Bottom of the lowest band, from local energies, in a hexagonal lattice with space group P6₃/mmc

A particle in the infinite continuum has H = −∇² + V, where

V = −0.2 C₁
C₁ = [sin x − sin y − sin(x − y)] sin z

The coordinates are the phases bᵢ·r of the cell's reciprocal basis, so ∇² = ∂x² + ∂x∂y + ∂y² + 0.25∂z², with energies in units of ħ²b₁²/2m. Reciprocal vectors G = (h, j, l) have integer entries, and |G|² = h² + hj + j² + 0.25l². Bound the least energy E₀, which is measured from V's mean.

Bounds are rounded outwards (lower ones down, upper ones up). Percentages come from the printed numbers.

Term by term V ≥ −(0.2×3) = −0.6, and subdividing the cell proves V ≥ v = −0.52. To improve on E₀ ≥ −0.52, write H = (∇ + ∇S)†·(∇ + ∇S) + ε, with S real and periodic. Here ε = V + ∇²S − |∇S|² is the local energy of exp(−S). The first term is nonnegative and annihilates exp(−S), so min ε ≤ E₀ ≤ max ε (Barta).

Build S from C₁. Each symmetrized wave C below has −∇²C = tC, so its coefficient in ∇Cᵢ·∇Cⱼ is that in CᵢCⱼ times (tᵢ + tⱼ − t)/2.

wave | t | size at most
C₁ | 1.25 | 3
C₂ = cos x + cos y + cos(x − y) | 1 | 3
C₃ = cos 2z | 1 | 1
C₄ = [cos x + cos y + cos(x − y)] cos 2z | 2 | 3
C₅ = cos(2x − y) + cos(x − 2y) + cos(x + y) | 3 | 3
C₆ = cos 2x + cos 2y + cos(2x − 2y) | 4 | 3
C₇ = [cos(2x − y) + cos(x − 2y) + cos(x + y)] cos 2z | 4 | 3
C₈ = [cos 2x + cos 2y + cos(2x − 2y)] cos 2z | 5 | 3

C₁² = 3/4 − (1/2) C₂ − (3/4) C₃ + (1/2) C₄ + (1/2) C₅ − (1/4) C₆ − (1/2) C₇ + (1/4) C₈, so |∇C₁|² = 15/16 − (3/8) C₂ − (9/16) C₃ + (1/8) C₄ − (1/8) C₅ + (3/16) C₆ + (3/8) C₇ − (5/16) C₈

For S = s₁C₁, ε has mean −0.9375 s₁², and its terms include C₁ times −0.2 − 1.25 s₁.

The coefficient −0.16 would make ∇²S cancel V. Taking just that, S = −0.16 C₁ gives
ε = −0.024 + 0.0096 C₂ + 0.0144 C₃ − 0.0032 C₄ + 0.0032 C₅ − 0.0048 C₆ − 0.0096 C₇ + 0.008 C₈.
The waves add up to at most 0.12960 in size, so E₀ ≥ −0.1536.

Tuned for the true minimum, S = −0.14 C₁ gives
ε = −0.018375 − 0.025 C₁ + 0.00735 C₂ + 0.011025 C₃ − 0.00245 C₄ + 0.00245 C₅ − 0.003675 C₆ − 0.00735 C₇ + 0.006125 C₈.
At (0, π, π/2), ε ≈ −0.0784, and subdivision proves −0.0913 ≤ ε ≤ 0.065 everywhere.

Since min ε is concave in S, it can be maximized numerically, and then proved by subdivision. The listed waves join S in order of their terms' sizes in the last ε above. The shortfall is measured from the upper end of −0.0245042 ≤ E₀ ≤ −0.0245041, which Ritz's method and a Schur complement give in 833 fully symmetric functions (the ground state is positive, so it has that symmetry).

waves in S | rounded coefficient of C₁ | E₀ ≥ | relative shortfall | time
C₁ | −0.14 | −0.0908 | 271% | 43 ms
+ C₂, C₇ | −0.14 | −0.0693 | 183% | 0.3 s
+ C₃, C₆, C₈ | −0.16 | −0.0324 | 32% | 1.4 s
+ C₄, C₅ | −0.16 | −0.0297 | 21% | 1.4 s
+ 8 more from the previous row's ε | −0.16 | −0.02490 | 1.6% | 0.9 s
+ 16 more from the previous row's ε | −0.16 | −0.024554 | 0.20% | 1.3 s

Add one wave to C₁ and optimize again, for six of the seven others. C₂ with a rounded coefficient of 0.023 gives E₀ ≥ −0.0693 (removing 32% of the shortfall), C₃ with 0.023 gives −0.0691 (33%), C₄ with −0.0093 gives −0.0727 (27%), C₆ with −0.0029 gives −0.0600 (46%), C₇ with −0.0048 gives −0.0762 (22%) and C₈ with 0.0032 gives −0.0569 (51%).

Second-order perturbation theory gives −0.2²×(3/4)/1.25 ≈ −0.02400, which is provably too high, by about 2.1% of |E₀|.